Magnetization steps of spins 5/2 on a ring of 6

All 6 sites have spin s = 5/2. H = Σ J Sᵢ·Sⱼ over 6 bonds:
J = 1 on 1–2, 1–6, 2–3, 3–4, 4–5, 5–6
Bound the lowest energy E(S) of each total spin. With M the total Sᶻ, which M are provably the ground state's in H − hM?

Bounds on E(S) are rounded outwards (lower ones down, upper ones up). Gaps, steps and percentages come from the printed numbers.

The polarized state has E(15) = 6×6.25 = 37.5. A magnon Σ uᵢS⁻ᵢ lowers this by ε if εuᵢ = Σⱼ J sⱼ(uᵢ − uⱼ). Here Σⱼ J sⱼ is 5 on every site, which leads to ε(ε − 5/2)²(ε − 15/2)²(ε − 10) = 0. The largest ε is 10. With each spin split into 2s spins 1/2, magnons are bosons whose hard cores and SᶻSᶻ repulsion (J > 0) only raise the energy, so E(15 − k) ≥ 37.5 − 10k, and ε is the saturation field. A mode with this ε has u = 1 on {1,3,5} and −1 on {2,4,6}.

For S = 4, split H − 4M into solvable pieces, whose minima add up to a lower bound. S(A) sums the spins on the sites A, and a ⊗ b → c gives the sizes of two spins and of their sum. M′ is a piece's own M:
  S₁·S₂ − 2M′ is least at 5/2 ⊗ 5/2 → 1: −7.75 − 2×1 = −9.75; likewise S₁·S₆, S₂·S₃, S₃·S₄, S₄·S₅ and S₅·S₆
The pieces' fields total 2×2 = 4 on every site. The sum is −6×9.75 = −58.5, so at M = S, E(S) ≥ −58.5 + 4S.

A moment bound minimizes ⟨H⟩ requiring only ⟨O†O⟩ ≥ 0 for spin polynomials O of a given degree (at degree 3, scalars and vectors on connected sites), and that S² acts as S(S+1) in the moments used. From degree 2 it also uses two facts about a sector's lowest state: ⟨[H, Sᵢ·Sⱼ×Sₖ]⟩ = 0, and ⟨[O, [H, O]]⟩ ≥ 0 for O = Σ c Sᵢ·Sⱼ. At S = 4 the sizes are 3 (<0.1 s), 20 (<0.1 s) and 50 (<0.1 s) moments. Certified bounds on E(S), with the pieces retuned for each S:
S | multiplets | magnons ≥ | pieces ≥ | degree 1 ≥ | degree 2 ≥ | degree 3 ≥ | trial ≤
14 | 5 | 27.500 | 27.500 | 17.499 | 27.347 | 27.499 | 27.500
13 | 15 | 17.500 | 17.500 | 8.166 | 17.864 | 18.086 | 18.105
12 | 35 | 7.500 | 7.500 | −0.501 | 9.050 | 9.316 | 9.345
11 | 70 | −2.500 | −0.500 | −8.501 | 0.907 | 1.192 | 1.229
10 | 126 | −12.500 | −8.500 | −15.834 | −6.563 | −6.275 | −6.234
9 | 204 | −22.500 | −16.500 | −22.501 | −13.360 | −13.080 | −13.039
8 | 300 | −32.500 | −22.500 | −28.501 | −19.480 | −19.221 | −19.181
7 | 405 | −42.500 | −28.500 | −33.834 | −24.925 | −24.694 | −24.655
6 | 505 | −52.500 | −34.500 | −38.501 | −29.690 | −29.494 | −29.457
5 | 581 | −62.500 | −38.500 | −42.501 | −33.776 | −33.616 | −33.583
4 | 609 | −72.500 | −42.500 | −45.834 | −37.182 | −37.056 | −37.027
3 | 575 | −82.500 | −45.000 | −48.501 | −39.908 | −39.810 | −39.787
2 | 475 | −92.500 | −45.000 | −50.501 | −41.950 | −41.876 | −41.860
1 | 315 | −102.500 | −45.000 | −51.834 | −43.311 | −43.254 | −43.243
0 | 111 | −112.500 | −45.000 | −52.501 | −43.990 | −43.937 | −43.934

Relative to the spectrum's width, about 37.5 + 43.934 = 81.434, the worst gaps to the trial energies are 84% for magnons (at S = 0), 6.7% for pieces (at S = 4), 12% for degree 1 (at S = 14), 0.40% for degree 2 (at S = 10) and 0.050% for degree 3 (at S = 9).

M = S is lowest wherever its trial energy − hS is below the lower bound − hS′ of every other spin S′. That proves these steps below saturation:
  M = 0 between h = 0 and −43.254 + 43.934 = 0.68
  M = 1 between h = −43.243 + 43.937 = 0.694 and −41.876 + 43.243 = 1.367
  M = 2 between h = −41.86 + 43.254 = 1.394 and −39.81 + 41.86 = 2.05
  M = 3 between h = −39.787 + 41.876 = 2.089 and −37.056 + 39.787 = 2.731
  M = 4 between h = −37.027 + 39.81 = 2.783 and −33.616 + 37.027 = 3.411
  M = 5 between h = −33.583 + 37.056 = 3.473 and −29.494 + 33.583 = 4.089
  M = 6 between h = −29.457 + 33.616 = 4.159 and −24.694 + 29.457 = 4.763
  M = 7 between h = −24.655 + 29.494 = 4.839 and −19.221 + 24.655 = 5.434
  M = 8 between h = −19.181 + 24.694 = 5.513 and −13.08 + 19.181 = 6.101
  M = 9 between h = −13.039 + 19.221 = 6.182 and −6.275 + 13.039 = 6.764
  M = 10 between h = −6.234 + 13.08 = 6.846 and 1.192 + 6.234 = 7.426
  M = 11 between h = 1.229 + 6.275 = 7.504 and 9.316 − 1.229 = 8.087
  M = 12 between h = 9.345 − 1.192 = 8.153 and 18.086 − 9.345 = 8.741
  M = 13 between h = 18.105 − 9.316 = 8.789 and 27.5 − 18.105 = 9.395
  M = 14 between h = 27.5 − 18.086 = 9.414 and 37.5 − 27.5 = 10
The widest of these, at M = 0, spans 6.8% of the saturation field. The graph is bipartite, so Lieb–Mattis gives S = 0 at h = 0 without any numerics.